H₄³⁺ as an irregular planar cluster: a lower bound from the local energy of a combination of Slater functions

An electron moves around these fixed nuclei, with positions (x, y, z) in bohr:
  1: charge 1 at (−4, 0, 0)
  2: charge 1 at (0, −1.5, 0)
  3: charge 1 at (3.3, −0.3, 0)
  4: charge 1 at (0.7, 1.7, 0)
E is the ground-state energy. In atomic units, without the constant repulsion between the nuclei, H = −∇²/2 + V, where V is the sum over the nuclei of −(charge)/(distance from the nucleus). Write Δ for ∇².
A variational calculation with many Gaussians gives E ≈ −1.4311 (computed). The task is to prove a lower bound without a basis set.

Terms that are alike share a coefficient, and are written as sums:
  Σ is over all the nuclei
  Σ_A is over nucleus 1
  Σ_C is over nucleus 3
  Σ_K is over the pair (2, 4), 3.3 apart
  Σ_L is over the pair (3, 4), 3.3 apart
  Σ_M is over the pair (2, 3), 3.5 apart
  Σ_O is over the pair (1, 4), 5.0 apart
  Σ_T is over the triple (2, 3, 4)
  Σ_U is over the triple (1, 2, 4)
Inside a sum, a, b and d are the electron's distances from the first, second and third nucleus. So |∇a| = 1 and Δa = 2/a, and c = ∇a·∇b is the cosine of the angle between the directions to the two nuclei. Also r² = x² + y² + z².

For a positive function P, which may have cusps but no kink across a surface, the local energy of φ = P is
  W = Hφ/φ = V − ΔP/(2P).
For any state ψ, integration by parts gives ⟨ψ|H − W|ψ⟩ = ∫|∇ψ − ψ∇φ/φ|²/2 ≥ 0, so E ≥ inf W (Barta's inequality). If P is a linear combination of fixed functions, W ≥ a given bound is one linear constraint on the coefficients for each point, so the best bound comes from linear programs, and needs no integrals. Only a few constraints are active. Adding a multiple of f to P changes W at the rate ((V − W)f − Δf/2)/P. The sum of these rates, weighted by the active constraints' Lagrange multipliers, is the rate at which the best bound starts to change, so it gives the coefficient's sign. The exception is an f that outgrows P far away, as a negative coefficient would then make P negative. Limits are for ε → 0⁺. Where W diverges, the constraint is that its leading coefficient is not negative, and the rates are those of that coefficient. The rates use the printed coefficients. Multipliers and optimized values are only computed. The multipliers add up to 1, apart from those where W diverges, and negligible ones are left out. “Proved” means that P > 0 and W ≥ the bound were verified for all configurations by interval arithmetic on boxes, with 1/r as a coordinate far away, and with each pole bounded through its coefficient. Proved bounds are rounded down, and the gaps and their percentages come from the bounds and E as printed.

Far away, W tends to −k²/2 if P falls off as exp(−kr), so the bound can only approach E if k ≤ √(−2E) ≈ 1.69. Start with equal orbitals on all the nuclei, P = Σ(exp(−1.5a)). At a nucleus, W has a pole with coefficient 1.5/P minus the charge. For one nucleus of each kind:
  nucleus 1: P ≈ 1.002, coefficient 0.497
  nucleus 2: P ≈ 1.014, coefficient 0.479
  nucleus 3: P ≈ 1.012, coefficient 0.482
  nucleus 4: P ≈ 1.015, coefficient 0.478
No pole is negative, and E ≥ −2.09 is proved, which leaves a gap of 0.66 to the computed E. W is lowest at (1.3, −0.1, 0), 1.9 from nuclei 2 and 4, which is constraint (1).

Each new term comes from a scan of simple ones, with exponents and constants sized from the variational calculation. Every candidate in turn is added, with all the coefficients roughly optimized, and is set aside if that fails or makes them very large. One of the rest is picked by how close its bound comes to the computed E, with a penalty for a long formula. The other candidates shown are sampled afterwards, favouring those that gain, but leaving out any that beat it or nearly tie. Pairs of the candidates shown are tried too, though some may be skipped. A pair is kept only if it looks clearly better than those tried that include the term picked and have no tiny coefficient. The search also tries dropping a term that it added earlier. These tries are reported only when they are adopted.

Round 1. About 180 candidates are tried for a term βf, including these:
  f = Σ_O((b − a) exp(−1.5b)), Δf = Σ_O((−2/a + 2/b − 6 + 3a/b − 2.25a + 2.25b + 3c) exp(−1.5b)).
  f = Σ_L(exp(−0.75a − 0.75b)), Δf = Σ_L((−1.5/a − 1.5/b + 1.125 + 1.125c) exp(−0.75a − 0.75b)).
  f = Σ_K(a² exp(−1.5b)), Δf = Σ_K((6 − 3a²/b + 2.25a² − 6ac) exp(−1.5b)). It outgrows P far away, so β ≥ 0.
  f = Σ_K((b − a) exp(−1.5b)), Δf = Σ_K((−2/a + 2/b − 6 + 3a/b − 2.25a + 2.25b + 3c) exp(−1.5b)).
  f = Σ_K(ab exp(−a − b)), Δf = Σ_K((2a/b + 2b/a − 4a − 4b + 2c + 2ab − 2ac − 2bc + 2abc) exp(−a − b)).
With all the coefficients optimized again:
  f | rate at (1) | best β | bound
  Σ_O((b − a) exp(−1.5b)) | 0.21 | 0.14 | −2.05
  Σ_L(exp(−0.75a − 0.75b)) | 0.26 | 4.3 | −1.95
  Σ_K(a² exp(−1.5b)) | −2.0 | no gain (meaning under about 1% of what is left to gain)
  Σ_K((b − a) exp(−1.5b)) | 0.78 | 0.18 | −1.98
  Σ_K(ab exp(−a − b)) | 0.49 | 2.6 | −1.75
Keep Σ_K(ab exp(−a − b)), so that P = Σ(exp(−1.5a)) + β Σ_K(ab exp(−a − b)).
With β = 2.6, E ≥ −1.76 is proved, which leaves a gap of 0.33.
At the optimum, the active constraints are:
  (1) (2.27, 0.37, 0.02), 1.2 from nucleus 3: multiplier 0.88
  (2) (0.1, −1, 0), 0.51 from nucleus 2: multiplier 0.12

Round 2. About 180 candidates are tried for a term γf, including these:
  f = Σ_L(exp(−a − b)), Δf = Σ_L((−2/a − 2/b + 2 + 2c) exp(−a − b)).
  f = y² exp(−2√(5 + r²)), Δf = (2 + 4r²y²/(5 + r²) + 2r²y²/((5 + r²)√(5 + r²)) − 14y²/√(5 + r²)) exp(−2√(5 + r²)).
  f = x² exp(−2√(5 + r²)), Δf = (2 + 4r²x²/(5 + r²) + 2r²x²/((5 + r²)√(5 + r²)) − 14x²/√(5 + r²)) exp(−2√(5 + r²)).
  f = Σ_O((a − b) exp(−1.5a)), Δf = Σ_O((2/a − 2/b − 6 + 3b/a + 2.25a − 2.25b + 3c) exp(−1.5a)).
  f = Σ_T(exp(−0.5a − 0.5b − 0.5d)).
With all the coefficients optimized again:
  f | rates at (1), (2) | weighted sum | best γ | bound
  Σ_L(exp(−a − b)) | 0.14, −0.0071 | 0.12 | 0.95 | −1.73
  y² exp(−2√(5 + r²)) | −0.0044, 0.0040 | −0.0034 | −4.0 | −1.74
  x² exp(−2√(5 + r²)) | 0.020, −0.012 | 0.016 | 3.6 | −1.71
  Σ_O((a − b) exp(−1.5a)) | −0.00080, −0.0032 | −0.0011 | no gain
  Σ_T(exp(−0.5a − 0.5b − 0.5d)) | 0.093, 0.0044 | 0.082 | 0.72 | −1.70
Keep Σ_T(exp(−0.5a − 0.5b − 0.5d)), so that P = Σ(exp(−1.5a)) + β Σ_K(ab exp(−a − b)) + γ Σ_T(exp(−0.5a − 0.5b − 0.5d)).
With γ = 0.7 and β = 2.3, E ≥ −1.71 is proved, which leaves a gap of 0.28.
At the optimum, the active constraints are:
  (1) (−2.33, −0.8, 0), 1.9 from nucleus 1: multiplier 0.84
  (2) (0.13, −0.98, 0), 0.54 from nucleus 2: multiplier 0.12
  (3) (2.4, 0.6, 0), 1.3 from nucleus 3: multiplier 0.04

Round 3. So far k = 1.5. Try other values in P = Σ(exp(−ka)) + β Σ_K(ab exp(−a − b)) + γ Σ_T(exp(−ka/3 − kb/3 − kd/3)), with k/3 rounded up to two digits, optimizing the coefficients for each:
  k = 1.2: −1.594
  k = 1.3: −1.618
  k = 1.4: −1.655
  k = 1.5: −1.700
  k = 1.6: −1.749
Keep k = 1.2, so that P = Σ(exp(−1.2a)) + β Σ_K(ab exp(−a − b)) + γ Σ_T(exp(−0.4a − 0.4b − 0.4d)).
With γ = 2 and β = 0.4, E ≥ −1.596 is proved, which leaves a gap of 0.16.
At the optimum, the active constraints are:
  (1) (−1.7, −0.1, 0), 2.2 from nucleus 2: multiplier 0.54
  (2) (0.12, −0.83, 0), 0.68 from nucleus 2: multiplier 0.46

Round 4. About 180 candidates are tried for a term δf, including these:
  f = Σ_U(exp(−0.4a − 0.4b − 0.4d)).
  f = Σ_L(exp(−0.24a − 0.96b)), Δf = Σ_L((−0.48/a − 1.92/b + 0.0576(17 + 8c)) exp(−0.24a − 0.96b)).
  f = Σ_L(exp(−1.2a)/(5 + b)), Δf = Σ_L((−2.4/(a(5 + b)) + 1.44/(5 + b) − 2/(b(5 + b)²) + 2.4c/(5 + b)² + 2/(5 + b)³) exp(−1.2a)).
  f = Σ_C(exp(−1.2a)/(5 + a)), Δf = Σ_C((−2.4/(a(5 + a)) + 1.44/(5 + a) − 2/(a(5 + a)²) + 2.4/(5 + a)² + 2/(5 + a)³) exp(−1.2a)).
  f = Σ_C(exp(−1.2a)/(1 + a)), Δf = Σ_C((−2.4/(a(1 + a)) + 1.44/(1 + a) − 2/(a(1 + a)²) + 2.4/(1 + a)² + 2/(1 + a)³) exp(−1.2a)).
  f = z² exp(−2√(5 + r²)), Δf = (2 + 4r²z²/(5 + r²) + 2r²z²/((5 + r²)√(5 + r²)) − 14z²/√(5 + r²)) exp(−2√(5 + r²)).
With all the coefficients optimized again:
  f | rates at (1), (2) | weighted sum | best δ | bound
  Σ_U(exp(−0.4a − 0.4b − 0.4d)) | 0.15, −0.0033 | 0.079 | 3.1 | −1.548
  Σ_L(exp(−0.24a − 0.96b)) | −0.010, −0.052 | −0.029 | no gain
  Σ_L(exp(−1.2a)/(5 + b)) | −0.00058, −0.0047 | −0.0025 | −2.3 | −1.589
  Σ_C(exp(−1.2a)/(5 + a)) | −0.00048, −0.0047 | −0.0024 | −1.1 | −1.592
  Σ_C(exp(−1.2a)/(1 + a)) | −0.00097, −0.010 | −0.0051 | no gain
  z² exp(−2√(5 + r²)) | −0.017, −0.012 | −0.015 | −1.5 | −1.574
Keep Σ_U(exp(−0.4a − 0.4b − 0.4d)), so that P = Σ(exp(−1.2a)) + β Σ_K(ab exp(−a − b)) + γ Σ_T(exp(−0.4a − 0.4b − 0.4d)) + δ Σ_U(exp(−0.4a − 0.4b − 0.4d)).
With δ = 3, γ = 4 and β = −0.8, E ≥ −1.551 is proved, which leaves a gap of 0.12.
At the optimum, the active constraints are:
  (1) (1.16, 1.42, 0), 0.54 from nucleus 4: multiplier 0.54
  (2) (0.1, −0.1, 0), 1.4 from nucleus 2: multiplier 0.46

Round 5. About 180 candidates are tried for a term ηf, including these:
  f = z² exp(−2√(5 + r²)).
  f = Σ_C(exp(−1.2a)), Δf = Σ_C((1.44 − 2.4/a) exp(−1.2a)).
  f = Σ_A(a³ exp(−1.2a)), Δf = Σ_A((12a − 9.6a² + 1.44a³) exp(−1.2a)). It outgrows P far away, so η ≥ 0.
  f = Σ_K(exp(−0.6a − 0.6b)), Δf = Σ_K((−1.2/a − 1.2/b + 0.72(1 + c)) exp(−0.6a − 0.6b)).
  f = Σ_C(a³ exp(−1.2a)), Δf = Σ_C((12a − 9.6a² + 1.44a³) exp(−1.2a)). It outgrows P far away, so η ≥ 0.
With all the coefficients optimized again:
  f | rates at (1), (2) | weighted sum | best η | bound
  z² exp(−2√(5 + r²)) | −0.0033, −0.016 | −0.0091 | −1.2 | −1.539
  Σ_C(exp(−1.2a)) | −0.058, −0.018 | −0.040 | −0.069 | −1.546
  Σ_A(a³ exp(−1.2a)) | −0.32, −0.11 | −0.22 | no gain
  Σ_K(exp(−0.6a − 0.6b)) | −0.020, 0.096 | 0.033 | 1.4 | −1.525
  Σ_C(a³ exp(−1.2a)) | −0.77, −0.058 | −0.44 | no gain
Keep Σ_K(exp(−0.6a − 0.6b)), so that P = Σ(exp(−1.2a)) + β Σ_K(ab exp(−a − b)) + γ Σ_T(exp(−0.4a − 0.4b − 0.4d)) + δ Σ_U(exp(−0.4a − 0.4b − 0.4d)) + η Σ_K(exp(−0.6a − 0.6b)).
With η = 1.4, δ = 1, γ = 3 and β = −0.9, E ≥ −1.528 is proved, which leaves a gap of 0.097.

So far, P = Σ(exp(−1.2a)) − 0.9 Σ_K(ab exp(−a − b)) + 3 Σ_T(exp(−0.4a − 0.4b − 0.4d)) + Σ_U(exp(−0.4a − 0.4b − 0.4d)) + 1.4 Σ_K(exp(−0.6a − 0.6b))
gives E ≥ −1.528. The gap is 6.8% of the binding energy, −E.

The search went further. Those steps are left out, as each gained little or was not proved, but they did lead to a better bound. The best one proved is E ≥ −1.498, which leaves a gap of 0.067, and comes from
  P = Σ(exp(−1.2a)) − 0.8 Σ_K(ab exp(−a − b)) + 2.7 Σ_T(exp(−0.4a − 0.4b − 0.4d)) + 0.9 Σ_U(exp(−0.4a − 0.4b − 0.4d)) + 1.6 Σ_K(exp(−0.6a − 0.6b)) + 20 Σ_L(exp(−2a − 2b)) + 0.6 Σ_M(exp(−a − b)) − 0.8 Σ_A(exp(−1.2a)).